Cutting a C₂₂H₁₆ hydrocarbon with four hexagons into fragments: lower bounds in the Hubbard model

The molecule is C₂₂H₁₆, with the SMILES C=Cc1cccc2c1c1ccccc1c1cccc(C=C)c12. Its 22 carbons, numbered in that order, have one π orbital each, and the 25 bonds are 1–2–…–21, 3–8, 7–22, 9–14, 15–22 and 19–22. The Hamiltonian is H = −t Σ hᵢⱼ + U Σ nᵢ↑nᵢ↓, where hᵢⱼ = Σσ (c†ᵢσ cⱼσ + h.c.) hops along a bond. Here t = 1 and U = 3, so energies are in units of t.

We bound E₀, the lowest energy of this finite lattice model with 22 π electrons, using interacting pieces of at most six atoms.

Bounds are rounded outwards (lower ones down, upper ones up), unless marked “about”. Gaps and percentages come from the printed numbers.

From above, the best determinant found, which breaks spin symmetry with |n↑ − n↓| up to 0.77, gives −14.543 and a matrix-product state of bond dimension 300 gives E₀ ≤ −17.039, with a hopping energy of −26.8. For a lower bound, put xᵢ = nᵢ − 1 and qᵢ = xᵢ²/2. Since Σxᵢ = 0, the on-site terms equal 3Σqᵢ. If H is cut into pieces, E₀ is at least the sum of their lowest eigenvalues, each taken over all electron numbers N and spins S (Anderson's bound).

Start with the bonds. Each term is shared equally among those of the 25 pieces that contain it. Like pieces share a row.

piece | how many | N, S | energy ≥
−h₁₂ + 3q₁ + (3/2)q₂ | 2 | 2, 0 | −1.1697
−h₂₃ + (3/2)q₂ + q₃ | 8 | 2, 0 | −1.4704
−h₃₈ + q₃ + q₈ | 8 | 2, 0 | −1.5616
−h₄₅ + (3/2)(q₄ + q₅) | 7 | 2, 0 | −1.3861

So E₀ ≥ −2×1.1697 − 8×1.4704 − 8×1.5616 − 7×1.3861 = −36.2981. The pieces' ground states disagree: ⟨q₂⟩ is 0.127 in {1, 2} but 0.175 in {2, 3} (the trial state has 0.128). Moving a little of a term to the piece where it contributes the higher energy raises the sum.

The next table tunes the shares, then adds a free-electron piece that spans the whole graph (its minimum is −Σ|one-electron levels|), and then lets overlapping pieces trade terms Sᵢ·Sⱼ, xᵢxⱼ and longer hops that cancel in the sum. A piece that lies inside a larger one is dropped. A linking piece is a bond that those rings miss, with its neighbours if that makes at most six.

pieces | how many | atoms in each | equal | tuned | free piece | trades | gap/hopping energy | seconds
bonds | 25 | 2 | −36.30 | −36.16 | −25.78 | −25.78 | 33% | 1.4
stars (an atom and its neighbours) | 20 | 3–4 | −22.03 | −19.83 | −19.83 | −19.73 | 10% | 2.6
connected triples | 36 | 3 | −24.54 | −22.66 | −21.36 | −21.28 | 16% | 5.0
hexagons with linking pieces | 6 | 5–6 | −20.99 | −20.46 | −19.67 | −19.51 | 9.2% | 9.1
connected sets of four | 63 | 4 | −24.79 | −19.51 | −19.51 | −18.93 | 7.1% | 50
bonds with all their neighbours | 23 | 4–6 | −22.07 | −19.20 | −19.20 | −18.33 | 4.8% | 50

For the bonds with all their neighbours, the three steps remove 57%, 0% and 17% of the equal shares' gap. The connected sets of four end above the hexagons with linking pieces, although the latter have up to six atoms. Without the free piece, the tuned bonds do worse than simply dropping U, which gives about −30.15.

Here is a whole certificate on the hexagons with linking pieces, with the shares from the column “free piece” rounded. A piece's slack is its mean in the trial state less its bound.

piece | copies | N, S | energy ≥ | slack
−h₁₂ − 0.9h₂₃ − 0.5h₃₄ − 0.6h₃₈ + 3(q₁ + q₂) + 3.1q₃ − 0.2q₄ + 1.1q₈ | 1 | 5, 1/2 | −2.164 | 0.197
−0.4h₃₄ − (h₄₅ + h₅₆) − 0.7h₆₇ − 0.1h₇₈ − 0.1q₃ + 3.2q₄ + 3(q₅ + q₆) + 1.7q₇ | 1 | 6, 0 | −2.247 | 0.200
−0.4(h₇₈ + h₇,₂₂ + h₈₉ + h₁₅,₂₂) − 0.2h₉,₁₄ − 0.3h₁₄,₁₅ + 1.3q₇ + 1.9q₈ + q₉ + 1.2q₁₄ + 1.4q₁₅ + 1.8q₂₂ | 1 | 6, 0 | −1.280 | 0.787
−0.7(h₉,₁₀ + h₁₃,₁₄) − 0.3h₉,₁₄ − (h₁₀,₁₁ + h₁₁,₁₂) − 0.9h₁₂,₁₃ + 2q₉ + 3(q₁₀ + q₁₁ + q₁₂ + q₁₃) + 1.8q₁₄ | 1 | 6, 0 | −3.171 | 0.298
−0.7h₁₅,₁₆ − 0.1h₁₅,₂₂ − (h₁₆,₁₇ + h₁₇,₁₈) − 0.4h₁₈,₁₉ + 1.6q₁₅ + 3(q₁₆ + q₁₇) + 3.2q₁₈ − 0.1q₁₉ | 1 | 6, 0 | −2.258 | 0.192
−0.5h₁₈,₁₉ − 0.9h₁₉,₂₀ − 0.6h₁₉,₂₂ − h₂₀,₂₁ − 0.2q₁₈ + 3.1q₁₉ + 3(q₂₀ + q₂₁) + 1.2q₂₂ | 1 | 5, 1/2 | −2.154 | 0.203
−0.1(h₂₃ + h₃₄ + h₁₂,₁₃ + h₁₈,₁₉ + h₁₉,₂₀) − 0.4(h₃₈ + h₁₉,₂₂) − 0.3(h₆₇ + h₉,₁₀ + h₁₃,₁₄ + h₁₅,₁₆) − 0.5(h₇₈ + h₉,₁₄ + h₁₅,₂₂) − 0.6(h₇,₂₂ + h₈₉) − 0.7h₁₄,₁₅ | 1 | free | −6.455 | 0.812

So E₀ ≥ −2.164 − 2.247 − 1.280 − 3.171 − 2.258 − 2.154 − 6.455 = −19.729. The slacks add up to 2.689, which is this certificate's gap up to rounding, and 30% of that lies in the free piece. The best entry in the table of all the cuts gives −18.33 ≤ E₀ ≤ −17.039.